At which order in the interaction does each density-matrix bound fail? Hydroxycyclobutadiene (C₄H₄O), (8e, 7o)

The model geometry is planar Cs, with these bond lengths in Å: C1–C2 1.33; C1–C4 1.55; C2–C3 1.55; C3–C4 1.33; C4–O 1.34; C1–H1 1.07; C2–H2 1.07; C3–H3 1.07; O–H4 0.97. Angles: C4–C1–C2 89°, O–C4–C1 130°, H1–C1–C2 137°, H2–C2–C1 136°, H3–C3–C2 134°, H4–O–C4 110°. Dihedral: H4–O–C4–C1 180°. H is the Coulomb Hamiltonian of 8 electrons in the 7 active orbitals of a ¹A′ CASSCF/cc-pVDZ solution, with 14 inner orbitals (14 a′) kept full. The orbitals listed are the canonical Hartree–Fock orbitals of this H. This finite model is defined by its integrals in double precision, and its lower bounds say nothing about the continuum.

Orbitals (Cs labels; main atomic weights):
1 (a′): σ(O–H4); O 2p 63%, H4 1s 29%
2 (a″): π(C4–O); O 2p 70%, C4 2p 21%
3 (a″): π(C–C); C2 2p 28%, C1 2p 26%, C3 2p 19%
4 (a″): mixed π; C3 2p 36%, C1 2p 25%, C2 2p 18%
5 (a″): mixed π; C2 2p 33%, C1 2p 26%, C4 2p 24%
6 (a″): π*(C–C); C4 2p 31%, C3 2p 26%, C1 2p 21%
7 (a′): σ*(O–H4); H4 1s 60%, O 2p 22%

The determinant Φ with occupations |2222000⟩ lies at −228.5251 hartree. E is H's lowest singlet eigenvalue, in millihartree (mEh) from there, and −E will be called the correlation energy. Now let F be Φ's Fock operator and H(λ) = F + λ(H − F), with integrals again in double precision. E(λ) is its lowest singlet eigenvalue minus ⟨Φ|H(λ)|Φ⟩. How do the lower bounds on E(λ)/λ² depend on λ?

Energy bounds are rounded outwards (lower ones down, upper ones up). The gaps and percentages that follow come from the printed numbers, and are rounded up where marked ≤.

⟨H⟩ is linear in the one- and two-electron density matrices (the moments), so its minimum under conditions that every state obeys is a lower bound, here certified in interval arithmetic. The minimizing moments are called the optimum. With annihilators a, occupations n = a†a and their total N, ⟨B†B⟩ ≥ 0 for any linear combination B of monomials aa (D), a†a† (Q) or a†a (G). For aaa (T1) or a†aa (T2), the three-electron terms cancel in ⟨B†B + BB†⟩ ≥ 0. The moments are spin-invariant, and obey the sum rules ⟨X(N − 8)⟩ = ⟨XS_z⟩ = 0 for X = 1 or a†a.

The orbital energies are −820, −593, −451, −261, 160, 365, 733 mEh. As λ → 0, E/λ² tends to the MP2 energy. In it, moving electrons i,j → a,b gives −c(x² + y² − xy)/Δ, with the repulsion integrals x = (i,a|j,b) and y = (i,b|j,a), the rise Δ in orbital energies, and c = 1, 2 or 4 orderings of the indices. The largest terms are:
1,1 → 7,7: (1,7|1,7) = 210, so −210²/3106 = −14.2
3,4 → 5,6: (3,5|4,6) = 73 and (3,6|4,5) = 48, so −4×(73² + 48² − 73×48)/1237 = −13.4
4,4 → 6,6: (4,6|4,6) = 85, so −85²/1252 = −5.8
3,3 → 5,5: (3,5|3,5) = 76, so −76²/1222 = −4.7
4,4 → 5,5: (4,5|4,5) = 51, so −51²/842 = −3.1
2,4 → 5,6: (2,5|4,6) = 28 and (2,6|4,5) = 19, so −4×(28² + 19² − 28×19)/1379 = −1.8
3,3 → 6,6: (3,6|3,6) = 46, so −46²/1632 = −1.3
From unrounded integrals, all terms add up to −51.52 (uncertified).

Bounds on E/λ², from above by the numerically exact full-CI state Ψ, with each gap as a share of that correlation energy. Pauli caps each spin orbital at one electron, and – was not solved. At λ = 2, the lowest state is no longer one that resembles Φ.
λ | weight of Φ | upper | D+Pauli | DQ | DG | DQG | DQG+T1 | DQG+T1+T2
1/32 | 0.99997 | −52.1480 | −109796 (210447%) | −150.8 (189%) | −54.55 (4.6%) | −52.938 (1.5%) | −52.2740 (0.24%) | –
1/16 | 0.99986 | −52.7897 | −55165 (104400%) | −150.6 (185%) | −55.24 (4.6%) | −53.592 (1.5%) | −52.9164 (0.24%) | –
1/8 | 0.9994 | −54.1291 | −27846 (51344%) | −150.4 (178%) | −56.69 (4.7%) | −54.963 (1.5%) | −54.2596 (0.24%) | −54.1293 (≤ 0.00037%)
1/4 | 0.9974 | −57.0566 | −14189 (24768%) | −150.5 (164%) | −59.89 (5.0%) | −57.976 (1.6%) | −57.2068 (0.26%) | −57.0571 (0.00088%)
1/2 | 0.9862 | −64.1705 | −7392 (11419%) | −153.3 (139%) | −67.80 (5.7%) | −65.376 (1.9%) | −64.411 (0.37%) | −64.1736 (0.0048%)
1 | 0.884 | −87.4218 | −4018 (4496%) | −277.1 (217%) | −95.14 (8.8%) | −90.09 (3.1%) | −88.179 (0.87%) | −87.4589 (0.042%)
2 | 0.016 | −206.625 | −2345 (1035%) | −906 (338%) | −235.5 (14%) | −213.20 (3.2%) | −209.12 (1.2%) | −207.029 (0.20%)
−1/2 | 0.9942 | −43.4391 | −10641 (24396%) | −181.4 (318%) | −45.68 (5.2%) | −44.441 (2.3%) | −43.684 (0.56%) | −43.4400 (0.0021%)
−1 | 0.982 | −37.8266 | −5743 (15082%) | −315 (733%) | −40.48 (7.0%) | −39.718 (5.0%) | −38.498 (1.8%) | −37.8352 (0.023%)
seconds at λ = 1 | – | – | 0.04 | 0.05 | 0.08 | 0.1 | 0.2 | 1.6

If a gap in E goes as λᵖ, then doubling λ multiplies the gap in E/λ² by 2ᵖ⁻².
conditions | λ | p
D+Pauli | 1/32 to 1/16 | 2 + log₂(55112.2103/109743.852) = 1.0
DQ | 1/32 to 1/16 | 2 + log₂(97.8103/98.652) = 2.0
DG | 1/32 to 1/16 | 2 + log₂(2.4503/2.402) = 2.0
DQG | 1/32 to 1/16 | 2 + log₂(0.8023/0.790) = 2.0
DQG+T1 | 1/32 to 1/16 | 2 + log₂(0.1267/0.1260) = 2.0
DQG+T1+T2 | 1/2 to 1 | 2 + log₂(0.0371/0.0031) = 5.6
To judge by these couplings: D+Pauli fails already at first order; DQ, DG, DQG and DQG+T1 get the second-order (MP2) term wrong; DQG+T1+T2 has an error that falls much faster than λ².

An eigenvalue is the least value of a condition's mean square over B with coefficients of norm 1. These are uncertified, like the moments below (– if above −10⁻⁵).
λ | 1/8 | 1/4 | 1/2 | 1 | 2 | −1/2 | −1
G at the DQ optimum | −0.0072 | −0.029 | −0.12 | −1.3 | −2.0 | −0.099 | −0.72
T1 at the DQG optimum | −0.00002 | −0.00009 | −0.00047 | −0.0052 | −0.063 | −0.00068 | −0.0021
T2 at the DQG optimum | −0.00004 | −0.00015 | −0.00066 | −0.0065 | −0.097 | −0.0014 | −0.0033

At λ = 1/4, the DQ optimum violates G, for example on orbitals 5 [mixed π] and 6 [π*(C–C)]. Take B₁ = a†₆↑a₅↓ and B₂ = a†₅↑a₆↓.
rounded mean of | Ψ | DQ
B₁†B₁ = n₅↓(1−n₆↑) = n₅↓ − n₅↓n₆↑ | 0.0008 | −0.0006
B₂†B₂ = (1−n₅↑)n₆↓ = n₆↓ − n₅↑n₆↓ | 0.0005 | −0.0006
B₁†B₂ = a†₅↓a₆↑a†₅↑a₆↓ = −a†₅↑a†₅↓a₆↓a₆↑ | −0.0005 | −0.0016
The last column's −0.0006 for B₁ is already impossible, and the cross term makes it worse. For B = B₁ + B₂, ⟨B†B⟩ = −0.0006 − 0.0006 − 2×0.0016 = −0.0044, against 0.0003 in Ψ.

At λ = 1/4, the DQG optimum violates T1, for example on orbitals 1 [σ(O–H4)], 5 [mixed π] and 7 [σ*(O–H4)]. For B = a₇↑a₅↑a₁↑ (braces are anticommutators), {B†, B} = n₁↑n₅↑n₇↑ + (1−n₁↑)(1−n₅↑)(1−n₇↑) = 1 − n₁↑ − n₅↑ − n₇↑ + n₁↑n₅↑ + n₁↑n₇↑ + n₅↑n₇↑ has the rounded mean 0.00000 in Ψ, but −0.00007 in that optimum.

At λ = 1/4, the DQG optimum violates T2, for example on orbitals 1 [σ(O–H4)], 6 [π*(C–C)] and 7 [σ*(O–H4)]. For B = a†₆↑a₇↑a₁↑, {B†, B} = n₁↑(1−n₆↑)n₇↑ + (1−n₁↑)n₆↑(1−n₇↑) = n₆↑ − n₁↑n₆↑ + n₁↑n₇↑ − n₆↑n₇↑ has the mean 0.00001 in Ψ, but −0.00004 in that optimum.

At λ = 2, the DQ optimum violates G, for example on orbitals 5 [mixed π], 6 [π*(C–C)] and 7 [σ*(O–H4)]. Take B₁ = a†₇↑a₆↓ and B₂ = a†₇↑a₅↓.
rounded mean of | Ψ | DQ
B₁†B₁ = n₆↓(1−n₇↑) = n₆↓ − n₆↓n₇↑ | 0.222 | −0.156
B₂†B₂ = n₅↓(1−n₇↑) = n₅↓ − n₅↓n₇↑ | 0.659 | −0.244
B₁†B₂ = (1 − n₇↑)a†₆↓a₅↓ | −0.035 | −0.698
The last column's −0.244 for B₂ is already impossible, and the cross term makes it worse. For B = B₁ + B₂, ⟨B†B⟩ = −0.156 − 0.244 − 2×0.698 = −1.796, against 0.811 in Ψ.

At λ = −1, the DG optimum violates Q, for example on orbitals 2 [π(C4–O)], 5 [mixed π] and 6 [π*(C–C)]. Take B₁ = a†₂↑a†₆↑ and B₂ = a†₂↑a†₅↑.
rounded mean of | Ψ | DG
B₁†B₁ = (1−n₂↑)(1−n₆↑) = 1 − n₂↑ − n₆↑ + n₂↑n₆↑ | 0.0010 | 0.0005
B₂†B₂ = (1−n₂↑)(1−n₅↑) = 1 − n₂↑ − n₅↑ + n₂↑n₅↑ | 0.0007 | −0.0003
B₁†B₂ = −(1 − n₂↑)a†₅↑a₆↑ | 0.0006 | 0.0011
The last column's −0.0003 for B₂ is already impossible, and the cross term makes it worse. For B = B₁ − B₂, ⟨B†B⟩ = 0.0005 − 0.0003 − 2×0.0011 = −0.0020, against 0.0005 in Ψ.

The DQ gap is 25 times the DG gap with repulsion (λ = 1), and 104 times it with attraction (λ = −1).